Contact forces on a line: energy bounds for AABBC with masses 2 : 2 : 1

Particles on a continuous line, at zero total momentum, have H = Σpᵢ²/2mᵢ − Σgᵢⱼ δ(xᵢ − xⱼ), with ħ = 1, masses m_A = 2, m_B = 2 and m_C = 1, and couplings g_AA = −1, g_AB = 2, g_AC = 4, g_BB = 1 and g_BC = 4. Like particles are bosons. Bound the bottom E of the spectrum of AABBC, and test its stability.

Bounds given as decimals are rounded outwards (lower ones down, upper ones up), and decimal values of ε down. Percentages come from the printed numbers.

Pairs. If the kinetic energy is shared out as Σaᵢⱼpᵢⱼ², with pᵢⱼ conjugate to xᵢ − xⱼ, each attractive pair contributes at least −g²/4a. With μ the reduced mass, the naive a = 1/(8μ) drops the pairs' overall motion, and Hall and Post's a = (mᵢ + mⱼ)/(2μΣm) does not. Their optimized version also mixes spectators' momenta into each pᵢⱼ (particles are numbered alphabetically). Percentages are gaps to the best upper bound, relative to its size.
The attractive pairs AB, AC, BB and BC get a = (1/8, 3/16, 1/8, 3/16) and E ≥ 4 × (−8) + 2 × (−64/3) − 2 + 2 × (−64/3) = −358/3 (138%), or a = (2/9, 1/4, 2/9, 1/4) and E ≥ 4 × (−9/2) + 2 × (−16) − 9/8 + 2 × (−16) = −665/8 (66%). With p₁₃ = (p₁ − p₃)/2 − (1/14)p₂ − (1/42)p₅, p₁₅ = (p₁ − p₅)/2 − (1/14)p₂ − (1/42)(p₃ + p₄), p₃₄ = (p₃ − p₄)/2 and p₃₅ = (p₃ − p₅)/2 − (1/40)p₄, the shares can be a = (0.1898, 0.3849, 0.1016, 0.3783), rounded down, and E ≥ −65.47 (31%).

Orderings. Cut space into the orderings of the particles, and split each contact's g into shares y and y′ for the two orderings that meet there. In one ordering, give the particles numbers u that step up by y from left to right. Completing the squares |∂ᵢΨ + 2mᵢuᵢΨ|², with Σmu shifted to 0, absorbs those shares and leaves the energy ε = −2[Σmu² − (Σmu)²/Σm], so E ≥ min ε. One choice is y = g/2. Another is Barta's, 2mᵢuᵢ = −∂ᵢ ln ψ for ψ = exp(−Σκᵢⱼ|xᵢ − xⱼ|) with κ = μg, and then ε is ψ's local energy. Mirror images are counted together.
Here κ = −1 (AA), 2 (AB), 8/3 (AC), 1 (BB) and 8/3 (BC).
ordering | ε for y = g/2 | 2mu from ψ | its ε
AABBC | −166/9 | −17/3, −23/3, 1/3, 7/3, 32/3 | −81
AABCB | −595/9 | −17/3, −23/3, 1/3, 16/3, 23/3 | −155/3
AACBB | −586/9 | −17/3, −23/3, 0, 17/3, 23/3 | −409/9
ABABC | −376/9 | −17/3, −11/3, −11/3, 7/3, 32/3 | −73
ABACB | −796/9 | −17/3, −11/3, −11/3, 16/3, 23/3 | −131/3
ABBAC | −286/9 | −17/3, −11/3, −5/3, 1/3, 32/3 | −69
ABBCA | −74 | −17/3, −11/3, −5/3, 16/3, 17/3 | −103/3
ABCAB | −104 | −17/3, −11/3, 0, 5/3, 23/3 | −241/9
ABCBA | −104 | −17/3, −11/3, 0, 11/3, 17/3 | −205/9
ACABB | −715/9 | −17/3, −16/3, −7/3, 17/3, 23/3 | −139/3
ACBAB | −796/9 | −17/3, −16/3, 5/3, 5/3, 23/3 | −115/3
BAABC | −166/9 | −23/3, −5/3, −11/3, 7/3, 32/3 | −77
BAACB | −466/9 | −23/3, −5/3, −11/3, 16/3, 23/3 | −143/3
BABAC | −376/9 | −23/3, −5/3, −5/3, 1/3, 32/3 | −73
BACAB | −104 | −23/3, −5/3, 0, 5/3, 23/3 | −277/9
BBAAC | −14 | −23/3, −17/3, 7/3, 1/3, 32/3 | −81
Halving is limited by ABCAB, where u = (0, 1, 3, 5, 6) and E ≥ −2[133 − 27²/9] = −104 (107%). Barta's choice is limited by AABBC, and gives E ≥ −81 (61%).

Best shares. Maximizing min ε, with y + y′ ≥ g at each contact, is a convex problem, whose solution is rounded here. The last column compares its multipliers with the orderings' probabilities in the best one-term trial state, each rounded so that they add up to 1.
ordering | y | ε | probability
AABBC | −0.5, 1.62, 0.5, 3.68 | −51.44 | 0.067 / 0.055
AABCB | −0.5, 1.58, 2.29, 0.32 | −51.33 | 0.059 / 0.060
AACBB | −0.5, 1.84, 1.71, 0.5 | −51.48 | 0.056 / 0.056
ABABC | 0.6, 0.38, 1.17, 3.63 | −51.64 | 0.076 / 0.065
ABACB | 0.56, 0.42, 2.8, 0.37 | −51.50 | 0.067 / 0.071
ABBAC | 0.79, 0.5, 0.83, 3.79 | −51.49 | 0.080 / 0.071
ABBCA | 0.88, 0.5, 2.67, 0.21 | −51.21 | 0.073 / 0.090
ABCAB | 0.67, 1.34, 1.2, 1.17 | −51.53 | 0.068 / 0.084
ABCBA | 0.83, 1.33, 1.33, 0.83 | −51.48 | 0.036 / 0.049
ACABB | −0.12, 2.16, 1.52, 0.5 | −51.39 | 0.060 / 0.061
ACBAB | 0.06, 2.66, 0.48, 1.12 | −51.46 | 0.069 / 0.077
BAABC | 1.4, −0.5, 1.42, 3.58 | −51.30 | 0.066 / 0.056
BAACB | 1.44, −0.5, 3, 0.42 | −51.48 | 0.058 / 0.061
BABAC | 1.21, 0.33, 0.58, 3.94 | −51.30 | 0.073 / 0.060
BACAB | 1.33, 1, 1, 1.33 | −51.44 | 0.030 / 0.036
BBAAC | 0.5, 1.67, −0.5, 4.12 | −51.52 | 0.062 / 0.048
So E ≥ −51.64, and with six decimals in y, E ≥ −51.43 (2.5%, 0.1 s).

Upper bounds. The state exp(−Σ c × gap between neighbours) is continuous if each rate c depends only on the two groups that the gap separates, and an ordering then has weight Π1/c, as does its mirror image.
Barta's ψ has c = 17/3 (A|ABBC), 23/3 (B|AABC), 32/3 (C|AABB), 40/3 (AA|BBC), 28/3 (AB|ABC), 11 (AC|ABB), 40/3 (BB|AAC) and 13 (BC|AAB), and the weighted mean of its ε gives E ≤ −47.80. Rates (7.1, 8.3, 9.1, 13, 11, 12, 14, 13) give −49.70, and a sum of six such terms gives −50.16 (11 s).

Result. The same method bounds the fragments, whose energies are the break-up thresholds. For the whole cluster, −51.43 ≤ E ≤ −50.16. The thresholds obey E(ABBC) ≥ −32.99, E(AABC) ≥ −28.11, E(ABC) + E(AB) ≥ −18.87 and E(BBC) + E(AA) ≥ −14.15, and the rest are no lower than the last, so AABBC is stable by at least 17.